Local energies of the spin-½ XXZ bond-alternating chain with a field along x

Each cell n ∈ ℤ has spins aₙ and bₙ of length ½ (ħ = 1), and

H = Σₙ [aˣₙbˣₙ + aʸₙbʸₙ + 0.5 (aᶻₙbᶻₙ + bˣₙaˣₙ₊₁ + bʸₙaʸₙ₊₁) + 0.25 bᶻₙaᶻₙ₊₁ − 0.5 (aˣₙ + bˣₙ)].

Bound the ground-state energy per cell, e, by Barta's inequality with Jastrow functions.

Bounds are rounded outwards (lower ones down, upper ones up). Gaps come from the printed bounds.

No pattern of turns by π about z, repeating every one or two cells, makes all off-diagonal elements negative. So replace each by minus its size, which gives an energy e′ ≤ e. The gaps below include e − e′. The ground state is then nonnegative, so for any ψ > 0, e′ is an average of the local energy Hψ/ψ per cell over configurations, and at least its minimum. A pattern lists the sites in the order a₁, b₁, a₂, … and repeats.

For ψ = 1 the local energy is −0.3125 on ↑↑, −1.4375 on ↑↓, −0.875 on ↑↑↑↓, −0.6875 on ↑↑↓↓, −1.0625 on ↑↓↓↑ and −1.1875 on ↑↓↑↓↓↑, and a search of all patterns finds nothing lower than −1.4375.

For ψ = Πₙ u^(2 aᶻₙbᶻₙ) v^(2 bᶻₙaᶻₙ₊₁), lowering aᶻₙ and raising bᶻₙ multiplies ψ by v^(−2bᶻₙ₋₁ + 2aᶻₙ₊₁); lowering bᶻₙ and raising aᶻₙ₊₁, by u^(−2aᶻₙ + 2bᶻₙ₊₁); lowering aᶻₙ, by u^(−2bᶻₙ) v^(−2bᶻₙ₋₁); lowering bᶻₙ, by u^(−2aᶻₙ) v^(−2aᶻₙ₊₁) (with the values before the move).

pattern | local energy | at u = 5/7, v = 9/10
↑↑ | 0.1875 − 0.5u⁻¹v⁻¹ | −0.5903
↑↓ | −0.1875 − 0.5(v² + uv) − 0.25u² | −1.0415
↑↑↑↓ | −0.375 − 0.125(u⁻¹v⁻¹ + u⁻¹v + uv⁻¹ + uv) | −0.9065
↑↑↓↓ | 0.0625 − 0.25u⁻² − 0.5u⁻¹v | −1.0575
↑↓↓↑ | −0.0625 − 0.5(v⁻² + uv⁻¹) | −1.07661
↑↓↑↓↓↑ | −0.4375 − (1/6)(v⁻² + uv) − (1/3)uv⁻¹ − (1/12)u² | −1.0575

Each piece of the local energy depends on at most four consecutive spins, so a configuration is a path through overlapping words, and the lowest is a cycle. The table shows a few, including the lowest from a search of them all, the pattern ↑↓↓↑, so e ≥ −1.0767.

A matrix-product state of bond dimension 32 gives e ≤ −0.6515. Each row below optimizes one factor for every product of z components of its type and of even degree. Distances count places in the order above. The factors printed above were simplified, so a row of the same type can do better. A gap is the distance to −0.6515 as a fraction of |e| ≈ 0.6515.

products | factors | e ≥ | gap | some lowest patterns | time
pairs, distance ≤ 1 | 2 | −1.059 | 63% | ↑↓, ↓↑, ↑↑↓↓ | 0.01 s
pairs, distance ≤ 2 | 4 | −1.018 | 56% | ↑↓, ↓↑, ↑↑↓↓ | 0.01 s
pairs, distance ≤ 3 | 6 | −1.003 | 54% | ↑↓, ↓↑, ↑↑↓↓ | 0.02 s
pairs, distance ≤ 4 | 8 | −0.999 | 53% | ↑↑, ↑↓, ↓↑ | 0.02 s
pairs, distance ≤ 5 | 10 | −0.998 | 53% | ↑↓, ↓↑, ↑↑↓↓ | 0.09 s
pairs, distance ≤ 6 | 12 | −0.998 | 53% | ↑↑, ↑↓, ↓↑ | 0.6 s
degree ≤ 4, distance ≤ 3 | 8 | −0.990 | 52% | ↑↓, ↓↑, ↑↑↑↓↓↓ | 0.04 s
degree ≤ 4, distance ≤ 4 | 16 | −0.984 | 51% | ↑↑, ↑↓, ↓↑ | 0.1 s

So local energies and that state give −0.984 ≤ e ≤ −0.6515. The lower bound comes from the optimized factors of the row “degree ≤ 4, distance ≤ 4”, by a separate certificate that is not printed. For comparison, locally translation-invariant density matrices on seven spins give e ≥ −0.6530 (0.3 s), a gap of 0.0015, which is 222 times narrower than the 0.3325 of local energies. Altogether, with those density matrices, −0.6530 ≤ e ≤ −0.6515.